Delsarte–Yudin bounds for 45 particles on the sphere S¹⁴ with the softened repulsion 1/(r² + 2)

N = 45 classical particles lie on the unit sphere in ℝ¹⁵, and r is the chord between two. The energy E sums 1/(r² + 2) over all 990 pairs, and E₀ is its minimum.

Bounds are rounded outwards (lower ones down, upper ones up). Gaps come from the printed bounds, and shares of the gap are rounded so that they add up.

With t = x·y = 1 − r²/2, a pair has f(t) = 1/(4 − 2t). The zonal polynomials of S¹⁴ are P₁ = t, P₂ = (15t² − 1)/14, P₃ = (17t³ − 3t)/14, P₄ = (323t⁴ − 102t² + 3)/224, … By the addition theorem, each structure factor S_k = 1 + (2/45) Σ_pairs P_k(t) is a sum of squares. For h = Σ c_k P_k,
E = 1012.5 c₀ − 22.5 h(1) + Σ_pairs (f − h) + 22.5 Σ_(k≥1) c_k S_k,
so E₀ ≥ 1012.5 c₀ − 22.5 h(1) if h ≤ f and c₁, c₂, … ≥ 0.

Where should h touch f? The uniform moments are ⟨t^j⟩ = 0, 1/15, 0, 1/85, … If S₁ to S_m vanished, a particle's 44 partners would have Σ t^j = 45⟨t^j⟩ − 1 = −1, 2, −1, −8/17, … up to j = m. Rule m, the Gauss or Radau quadrature for these sums, puts w partners at each root t of a polynomial. As f's derivatives are nonnegative, its Hermite interpolant there is an h ≤ f. Each has c_k ≥ 0, and proves E₀ ≥ 22.5 Σ w f. The last column is the rule's own 1 + Σ w P_(m+1)(t), which no real configuration can make negative. All entries are calculated from the unrounded t and w.
m | polynomial | t (w) | f(t) | lower bound | S_(m+1)
1 | 44t + 1 | −0.023 (44) | 0.2472 | 244.71 | −2.1
2 | (t + 1)(43t − 1) | −1 (1.98), 0.023 (42.02) | 0.1667, 0.2529 | 246.573 | −1.2
3 | 29t² + 14t − 1 | −0.546 (6.2), 0.063 (37.8) | 0.1964, 0.2582 | 246.9493 | 1.5
At m = 4, the rule has a root outside (−1, 1). Rule 3 has S₅ = 1.2, S₆ = 0.82, S₇ = 0.97, S₈ = 1.0, S₉ = 1.0, and nothing negative up to k = 16, so by duality those degrees add nothing.

For an explicit h of degree 3, round the nodes to −0.5, −0.5, 0.1, 0.1 (doubled where h is tangent). Calculated unrounded and shown to 7 decimals, f's divided differences are
order 0: 0.2, 0.2, 0.2631579, 0.2631579
order 1: 0.08, 0.1052632, 0.1385042
order 2: 0.0421053, 0.0554017
order 3: 0.0221607
h = 0.2 + 0.08(t + 0.5) + 0.0421053(t + 0.5)² + 0.0221607(t + 0.5)²(t − 0.1)
= 0.2499723 + 0.1254294t + 0.0620499t² + 0.0221607t³
= 0.254109 + 0.1293401 P₁ + 0.0579132 P₂ + 0.01825 P₃.
Here f − h = (t + 0.5)²(t − 0.1)² f⁽⁴⁾(ξ)/24 ≥ 0, h(1) = 0.459612 and E₀ ≥ 246.944.

The best of 1000 numerical descents has, numerically, 9 kinds of site, with t from −0.796 to 0.311. Its verified energy gives 246.9493 ≤ E₀ ≤ 247.0078. Random positions average 251.820, so the correlation energy (the amount that the upper bound saves) is 4.812. Relative to the correlation energy, the gap is 48% at degree 1, 9.0% at 2 and 1.2% at 3.

Of the remaining gap of 0.0585, Σ (f − h) supplies 97.4% (all shares are uncertified, and from unrounded values). Here the trial's pairs are assigned to the relaxed optimum's nearest shell in t:
r | partners, relaxed | partners, trial | share of gap
1.369 | 37.8 | 40.13 | 81.1%
1.758 | 6.20 | 3.87 | 16.3%
The S_k supply 2.6%. Forbidding P_k at degree 3 adds the last column to the relative gap. A 0 means zero within the solvers' tolerance.
k | c_k | relaxed S_k | trial S_k | share of gap | loss
1 | 0.129 | 0 | 7.8×10⁻¹⁰ | under 0.1% | 960%
2 | 0.0569 | 0 | 0.00030 | 0.7% | 46%
3 | 0.0169 | 0 | 0.0029 | 1.9% | 7.8%

No slack term can exceed the gap, so a ground state has S₁ ≤ 0.0585/(22.5c₁) ≤ 0.021, or |Σx| ≤ 0.98.